Bounds on ground-state correlations in the spinless t–V model on the star lattice at n = 1/2

Spinless fermions move on an infinite two-dimensional lattice with sites A, B, C, D, E and F in each cell. Each cell's bonds, with the far end's cell offset in brackets, are of two types:
  α (in triangles): A–B, A–C, B–C, D–E, D–F, E–F, with t = 1
  β (between triangles): A–D, E–B(1,0), F–C(0,1), with t = 1.5
Each site has three bonds.

  H = Σ_bonds [−t T_ij + V q_i q_j],

with T_ij = c†_i c_j + h.c. and q_i = n_i − ½. Here V = −0.5. There are n = 1/2 fermions per site, or 3 per cell, and e is the ground-state energy per site. What can be proved about ⟨q(A00) q(B00)⟩ and ⟨T(A00,B00)⟩ and about other local means, in any ground state averaged over the translations and point symmetries of H? Sites are named by position, so B10 is site B of cell (1,0).

Bounds and proved ranges are rounded outwards (lower ends down, upper ends up), and a tiny safety margin can shift even round values. Percentages and ratios come from the printed numbers.

The state's expectation values (moments) have the given density, and obey four more kinds of constraint. Minimizing and maximizing a mean over all symmetric moments that do so is a semidefinite program, whose dual certifies the range.

Positivity: ⟨O†O⟩ ≥ 0 for every O on one bond, and for all linear combinations of the following. Operators are taken from windows: those of radius 0 to 6, counted in bonds, around the site A00 hold 1, 4, 8, 14, 22, 34 and 48 sites. The largest supplies c_i. That of radius 4 supplies n_i; c†_i c_j; c_i c_j; q_i c_j. Here a pair i, j is a bond. Adjoints are included. Positivity is also imposed for all O on the sites A00 B00 C00 D00 E00 F00. These involve 686 moments and give e ≥ −0.87529.

Energy: a ground state lies below every trial state. Uncorrelated sites, filled at random, have energy 0. A Hartree–Fock state with about equal densities on all sites gives e ≤ −0.86622. Separate strips holding 8/9 of the bonds, in matrix-product states of bond dimension 50, give e ≤ −0.83783. So the moments' energy is held below −0.86622.

Stationarity: ⟨[H, O]⟩ = 0 for every number-conserving O. A search among O of low degree gave 20 independent equations with no new moments, raising the bound to −0.87522.

Stability: the state is a ground state of H − μN for some chemical potential μ, so ⟨O†[H − μN, O]⟩ ≥ 0. This is imposed for linear combinations of one-site operators from the window of radius 4. Since μ is unknown, they have to conserve N. For Hermitian O it is the sum rule ⟨[O, [H, O]]⟩ ≥ 0:
  O = q(A00) gives 2⟨T(A00,B00)⟩ + 1.5⟨T(A00,D00)⟩ ≥ 0.

The table has the proved ranges as constraints are added, and then as some are weakened again.
constraints | ⟨q(A00) q(B00)⟩ | ⟨T(A00,B00)⟩ | seconds
single bonds and energy | −0.2500 to 0.2142 | 0.071 to 1.000 | <0.1
positivity and energy | −0.0357 to 0.0115 | 0.281 to 0.412 | 7
+ stationarity | −0.0335 to 0.0028 | 0.317 to 0.376 | 7
+ stability | −0.0335 to 0.0028 | 0.317 to 0.376 | 7
no energy ceiling | −0.0834 to 0.2500 | −0.001 to 0.479 | 4
no energy ceiling and no stability | −0.0834 to 0.2500 | −0.482 to 0.479 | 4
For ⟨q(A00) q(B00)⟩, stationarity narrows the range by 23%. With no ceiling it is 9.2 times as wide. For ⟨T(A00,B00)⟩, stationarity narrows the range by 55%. With no ceiling it is 8.1 times as wide, and there stability cuts 50% of the range.

With all constraints, the proved ranges are these, beside uncertified values.
mean | bonds apart | proved range | best trial state
⟨T(A00,B00)⟩ | 1 | 0.317 to 0.376 | 0.346
⟨T(A00,D00)⟩ | 1 | 0.698 to 0.790 | 0.762
⟨T(A00,E00)⟩ | 2 | −0.076 to −0.049 | −0.059
⟨q(A00) q(B00)⟩ | 1 | −0.0335 to 0.0028 | −0.0299
⟨q(A00) q(D00)⟩ | 1 | −0.155 to −0.109 | −0.145
⟨q(A00) q(E00)⟩ | 2 | −0.022 to 0.012 | −0.001

The ranges prove, for instance, ⟨T(A00,D00)⟩ > ⟨T(A00,B00)⟩ and ⟨q(A00) q(B00)⟩ > ⟨q(A00) q(D00)⟩. The energy itself is known to 1.0% of the 0.86622 gained over the uncorrelated sites: −0.87522 ≤ e ≤ −0.86622.